Checking a proposed bound for the Majorana–Hubbard model on a graph of six sites and eight bonds

The γᵢ are Hermitian, with γᵢγⱼ + γⱼγᵢ = 2δᵢⱼ, and act on 8 states, of both fermion parities. A string is a Hermitian product such as iγ₁γ₂, and squares to 1. A bound on the lowest eigenvalue E₀ is claimed by adding the numbered lines. Is the proof sound, and is the claim true?
  (a) H = −2iγ₁γ₂ − 2iγ₂γ₃ − 2iγ₂γ₄ − 2iγ₃γ₄ + 2iγ₃γ₅ + 2iγ₃γ₆ + 2iγ₄γ₅ + 2iγ₄γ₆ − γ₁γ₂γ₄γ₅
    (1) −2iγ₁γ₂ ≥ −2
    (2) −2iγ₂γ₃ − 2iγ₃γ₄ + 2iγ₃γ₅ + 2iγ₃γ₆ ≥ −4, as these anticommute
    (3) −2iγ₂γ₄ + 2iγ₄γ₅ + 2iγ₄γ₆ ≥ −2√3, as these anticommute
    Claim: E₀ ≥ −6 − 2√3
  (b) H = 3iγ₁γ₂ + 3iγ₂γ₃ + 3iγ₂γ₄ + 3iγ₃γ₄ + 3iγ₃γ₅ + 3iγ₃γ₆ + 3iγ₄γ₅ + 3iγ₄γ₆ − 2γ₂γ₃γ₄γ₅ − 2γ₃γ₄γ₅γ₆
    (1) 3iγ₃γ₆ + 3iγ₄γ₅ − 2γ₃γ₄γ₅γ₆ ≥ −4, as the strings commute, and their product keeps the three terms from all being negative
    (2) 3iγ₁γ₂ + 3iγ₂γ₃ + 3iγ₂γ₄ ≥ −3√3, as these anticommute
    (3) 3iγ₃γ₄ + 3iγ₃γ₅ + 3iγ₄γ₆ ≥ −3√3, as these anticommute
    (4) −2γ₂γ₃γ₄γ₅ ≥ −2
    Claim: E₀ ≥ −6 − 6√3

Proved bounds are rounded outwards (lower ones down, upper ones up). Percentages come from the rounded numbers as printed.

(a) Line by line:
(1) (−2iγ₁γ₂)² = 4, so the minimum is −2.
(2) (−2iγ₂γ₃ − 2iγ₃γ₄ + 2iγ₃γ₅ + 2iγ₃γ₆)² = 16, so the minimum is −4.
(3) (−2iγ₂γ₄ + 2iγ₄γ₅ + 2iγ₄γ₆)² = 12, so the minimum is −2√3.
The left sides add up to H − (−γ₁γ₂γ₄γ₅), not to H. With the missing term bounded by its size, the argument proves only E₀ ≥ −2 − 4 − 2√3 − 1 = −7 − 2√3 ≥ −10.4642, against the claimed −6 − 2√3 ≈ −9.4641.

For an upper bound, start from the state with iγ₁γ₂ = 1, iγ₄γ₅ = iγ₃γ₆ = −1. With c = cos θ and s = sin θ, U = exp(iθG/2) has U†PU = cP + i·sPG if P anticommutes with G. Apply U in turn for
  G = iγ₁γ₄, c₁ = 15/17, s₁ = −8/17
  G = iγ₄γ₆, c₂ = 12/13, s₂ = 5/13
Only products of the fixed strings have nonzero means in the starting state, so ⟨iγ₁γ₂⟩ = c₁ = 15/17, ⟨iγ₂γ₃⟩ = ⟨iγ₃γ₅⟩ = ⟨iγ₄γ₆⟩ = 0, ⟨iγ₂γ₄⟩ = −s₁c₂ = 96/221, ⟨iγ₃γ₄⟩ = s₂ = 5/13, ⟨iγ₃γ₆⟩ = −c₂ = −12/13, ⟨iγ₄γ₅⟩ = −c₁c₂ = −180/221, ⟨γ₁γ₂γ₄γ₅⟩ = c₂ = 12/13. This gives ⟨H⟩ = −2·(15/17) − 2·(96/221) − 2·(5/13) + 2·(−12/13) + 2·(−180/221) − 12/13 = −1724/221 ≤ −7.8009. That does not contradict the claim.

On any set of mutually anticommuting strings P, Σ⟨P⟩² ≤ 1, because the operator Σ⟨P⟩P has the mean Σ⟨P⟩² and squares to that same number. These inequalities can be added with weights. The weighted sets
  5 × {iγ₁γ₂, iγ₂γ₃, iγ₂γ₄}
  3 × {iγ₂γ₃, iγ₃γ₄, iγ₃γ₅, γ₁γ₂γ₄γ₅}
  6 × {iγ₂γ₃, iγ₃γ₄, iγ₃γ₅, iγ₃γ₆}
  7 × {iγ₂γ₄, iγ₃γ₄, iγ₄γ₅, iγ₄γ₆}
add up to 5⟨iγ₁γ₂⟩² + 14⟨iγ₂γ₃⟩² + 12⟨iγ₂γ₄⟩² + 16⟨iγ₃γ₄⟩² + 9⟨iγ₃γ₅⟩² + 6⟨iγ₃γ₆⟩² + 7⟨iγ₄γ₅⟩² + 7⟨iγ₄γ₆⟩² + 3⟨γ₁γ₂γ₄γ₅⟩² ≤ 21. By Cauchy–Schwarz, with each squared coupling divided by its coefficient in that sum,
  ⟨H⟩² ≤ 21·(4/5 + 4/14 + 4/12 + 4/16 + 4/9 + 4/6 + 4/7 + 4/7 + 1/3) = 5363/60,
so E₀ ≥ −9.4543. The claim is true, though its proof was not sound.

Hence −9.4543 ≤ E₀ ≤ −7.8009, a gap of 21% of the trial energy's depth below the spectrum's mean (at 0). Numerically (uncertified) E₀ ≈ −7.9498, so the lower bound has 91% of the slack.

(b) Line by line:
(1) (iγ₃γ₆)(iγ₄γ₅) = −γ₃γ₄γ₅γ₆, so when the first two terms are negative the third is positive. The cheapest term to give up leaves −4.
(2) (3iγ₁γ₂ + 3iγ₂γ₃ + 3iγ₂γ₄)² = 27, so the minimum is −3√3.
(3) iγ₃γ₅ and iγ₄γ₆ commute, and leave the cross term 2(3iγ₃γ₅)(3iγ₄γ₆) = 18γ₃γ₄γ₅γ₆. The square is 27 + 18γ₃γ₄γ₅γ₆, so the minimum is −3√5, not −3√3.
(4) (−2γ₂γ₃γ₄γ₅)² = 4, so the minimum is −2.
The left sides add up to H. With line (3) corrected, the argument proves only E₀ ≥ −4 − 3√3 − 3√5 − 2 = −6 − 3√3 − 3√5 ≥ −17.9044, against the claimed −6 − 6√3 ≈ −16.3923.

For an upper bound, start from the state with iγ₁γ₂ = iγ₃γ₅ = iγ₄γ₆ = −1. Apply U in turn for
  G = iγ₂γ₆, c₁ = 15/17, s₁ = 8/17
  G = iγ₄γ₅, c₂ = 12/13, s₂ = −5/13
Then ⟨iγ₁γ₂⟩ = −c₁ = −15/17, ⟨iγ₂γ₃⟩ = ⟨iγ₃γ₆⟩ = ⟨iγ₄γ₅⟩ = 0, ⟨iγ₂γ₄⟩ = −s₁c₂ = −96/221, ⟨iγ₃γ₄⟩ = s₂ = −5/13, ⟨iγ₃γ₅⟩ = −c₂ = −12/13, ⟨iγ₄γ₆⟩ = −c₁c₂ = −180/221, ⟨γ₂γ₃γ₄γ₅⟩ = s₁ = 8/17, ⟨γ₃γ₄γ₅γ₆⟩ = c₁ = 15/17. This gives ⟨H⟩ = 3·(−15/17) + 3·(−96/221) + 3·(−5/13) + 3·(−12/13) + 3·(−180/221) − 2·(8/17) − 2·(15/17) = −2878/221 ≤ −13.0226. That does not contradict the claim.

The weighted sets
  2 × {iγ₁γ₂, iγ₂γ₃, iγ₂γ₄}
  1 × {iγ₁γ₂, γ₂γ₃γ₄γ₅}
  4 × {iγ₂γ₃, iγ₃γ₄, iγ₃γ₅, iγ₃γ₆}
  4 × {iγ₂γ₄, iγ₃γ₄, iγ₄γ₅, iγ₄γ₆}
  2 × {γ₂γ₃γ₄γ₅, γ₃γ₄γ₅γ₆}
add up to 3⟨iγ₁γ₂⟩² + 6⟨iγ₂γ₃⟩² + 6⟨iγ₂γ₄⟩² + 8⟨iγ₃γ₄⟩² + 4⟨iγ₃γ₅⟩² + 4⟨iγ₃γ₆⟩² + 4⟨iγ₄γ₅⟩² + 4⟨iγ₄γ₆⟩² + 3⟨γ₂γ₃γ₄γ₅⟩² + 2⟨γ₃γ₄γ₅γ₆⟩² ≤ 13. By Cauchy–Schwarz,
  ⟨H⟩² ≤ 13·(9/3 + 9/6 + 9/6 + 9/8 + 9/4 + 9/4 + 9/4 + 9/4 + 4/3 + 4/2) = 6071/24,
so E₀ ≥ −15.9047. The claim is true, though its proof was not sound.

Hence −15.9047 ≤ E₀ ≤ −13.0226, a gap of 22% of the trial energy's depth below the spectrum's mean (at 0). Numerically E₀ ≈ −13.1761, so the lower bound has 95% of the slack.